The vertical singlet–triplet gap of SF⁺, by partitioning

SF⁺ has a bond of 1.51 Å, with z pointing from S to F. Ĥ is the Coulomb Hamiltonian of 12 electrons (12 more are frozen) in 8 orbitals: 5σ² 6σ² 2π⁴ 7σ² 3π² of Hartree–Fock (ROHF) in cc-pVTZ, and the virtual combination closest to the STO-3G space. Its rounded integrals define a finite-basis problem, not the continuum one. Energies are in mEh, with totals counted from E(ROHF) = −496.623 Eh. The spin-averaged Fock levels are 5σ −2003 (85% on F), 6σ −1290 (62% on S), 2π −1046 (92% on F), 7σ −1012 (53% on S), 3π −553 (93% on S) and 8σ −12 (70% on S). Percentages are uncertified weights of orbitals on atoms and, below, of vectors in excitations i → a of the ROHF determinant (only the largest are listed). The active orbitals are then relaxed to minimize the mean energy of the two states below (CASSCF), and keep their names.

Bound G = E(triplet) − E(singlet) between the lowest states of each spin in these orbitals (labels in C₂v), from growing sets of perturbatively selected configurations. Bounds are rounded outwards. Widths are taken from the printed bounds; other table entries, intermediate steps and diagnostics use unrounded values.

As an exception, the bounds on G come from the printed bounds on the two energies. The Ritz bound U is rounded up.

Each set starts from the heaviest configuration in its spin's lowest state, as found by an untimed diagonalization. The kept configurations give a Ritz bound U, with residual r. Replacing Ĥ's block among the others by anything smaller gives a lower bound, as a small Schur complement. Two choices are a flat floor q, and a scaled diagonal U + κ(D − U), with D each configuration's mean energy. The best q and κ are found from that whole block, and proved by Cholesky factorizations. For small r, the scaled bound is usually about U − e₂/κ, where e₂ = Σr²/(D − U) is the second-order correction.

The singlet (104 ¹A₁ states) starts from another filling of 3π². Left outside is a state that is 93% other fillings of 3π², too low for a useful κ. With a residual norm of 304.77 and q = 19, the flat bound is 51.60 − √(32.60² + 304.77²) ≈ −255.0.
kept | ms | U | ‖r‖ | q | flat bound | e₂ | κ | scaled bound | state that limits κ
1 | 6 | 84.2 | 305 | 19 | −255.0 | – | – | – | 93% other fillings of 3π²
4 | 8 | 48.8 | 258 | 304 | −128.8 | 40.2 | 0.45 | −34.9 | 70% 2π → 3π
7 | 8 | 38.3 | 239 | 355 | −105.5 | 30.6 | 0.52 | −18.7 | 48% 2π → 3π
16 | 8 | 20.7 | 182 | 647 | −37.0 | 14.6 | 0.56 | −8.2 | 44% 2π² → 3π²
27 | 8 | 9.7 | 99.8 | 647 | −12.2 | 4.16 | 0.67 | 2.8 | 41% 2π² 7σ → 3π² 8σ
47 | 11 | 6.05 | 24.5 | 648 | 4.90 | 0.199 | 0.68 | 5.73 | 53% 7σ² → 3π²
With 27 kept, the scaled bound is 3.0 under the uncertified 5.844, and the flat one 18. Plain U − e₂ is no bound: with 4 kept it gives 8.6, above that 5.844.

The triplet (96 ³A₂ states) starts from ROHF's occupations. Its largest second-order terms are 15.0 (2π 7σ → 3π 8σ), 11.2 (7σ² → 8σ²) and 3.44 (6σ² → 8σ²). With a residual norm of 279.71 and q = 256, the flat bound is 130.48 − √(125.52² + 279.71²) ≈ −176.2.
kept | ms | U | ‖r‖ | q | flat bound | e₂ | κ | scaled bound | state that limits κ
1 | 7 | 5.0 | 280 | 256 | −176.2 | 48.8 | 0.52 | −79.3 | 83% 2π → 3π
4 | 7 | −1.5 | 259 | 267 | −159.9 | 40.4 | 0.53 | −71.1 | 72% 2π → 3π
7 | 7 | −7.6 | 239 | 317 | −135.1 | 33.1 | 0.56 | −63.0 | 44% 2π² → 3π²
14 | 7 | −24.9 | 185 | 667 | −73.5 | 16.1 | 0.58 | −53.0 | 49% 2π² → 3π²
27 | 8 | −33.8 | 131 | 688 | −59.4 | 7.31 | 0.67 | −45.3 | 40% 6σ 2π² → 3π² 8σ
45 | 9 | −39.8 | 40.7 | 1113 | −41.7 | 0.712 | 0.74 | −41.0 | 27% 5σ 2π² 7σ → 3π² 8σ²
With 27 kept, the scaled bound is 4.8 under the uncertified −40.487, and the flat one 19. Ignoring the signs outside the kept 27, as Gershgorin's discs do, would cut κ from 0.67 to 0.21.

Factorizations show that no other symmetry of either spin in this space falls below its bound. Row by row, with the better lower bound, G lies in [−163.5, 260.0], [−119.9, 33.4], [−101.3, 11.1], [−73.7, −16.7], [−55.0, −36.6] and [−47.05, −45.53]. The last is [−1.281, −1.238] eV, with a width of 3.3% of the uncertified |G| = 46.33 mEh. In this space the triplet is lower, as row 4 is the first to show.

Varying S–F, with new orbitals and about 45% kept:
S–F | singlet | energy | triplet | energy | G
1.30 Å | ¹A₁, 98% other fillings of 3π² | [69.25, 69.49] | ³A₂, 98% ROHF's occupations | [22.33, 22.74] | [−47.16, −46.51]
1.51 Å | ¹A₁, 94% other fillings of 3π² | [5.73, 6.05] | ³A₂, 96% ROHF's occupations | [−41.0, −39.8] | [−47.05, −45.53]
1.80 Å | ¹A₁, 85% other fillings of 3π² | [38.80, 39.19] | ³A₂, 90% ROHF's occupations | [−10.0, −7.6] | [−49.19, −46.40]
2.00 Å | ¹A₁, 76% other fillings of 3π² | [72.6, 74.1] | ³A₂, 84% ROHF's occupations | [21.4, 22.5] | [−52.7, −50.1]
2.40 Å | ¹A₁, 64% other fillings of 3π² | [−316.3, 121.8] | ³A₂, 62% ROHF's occupations | [50.94, 51.38] | [−70.86, 367.68]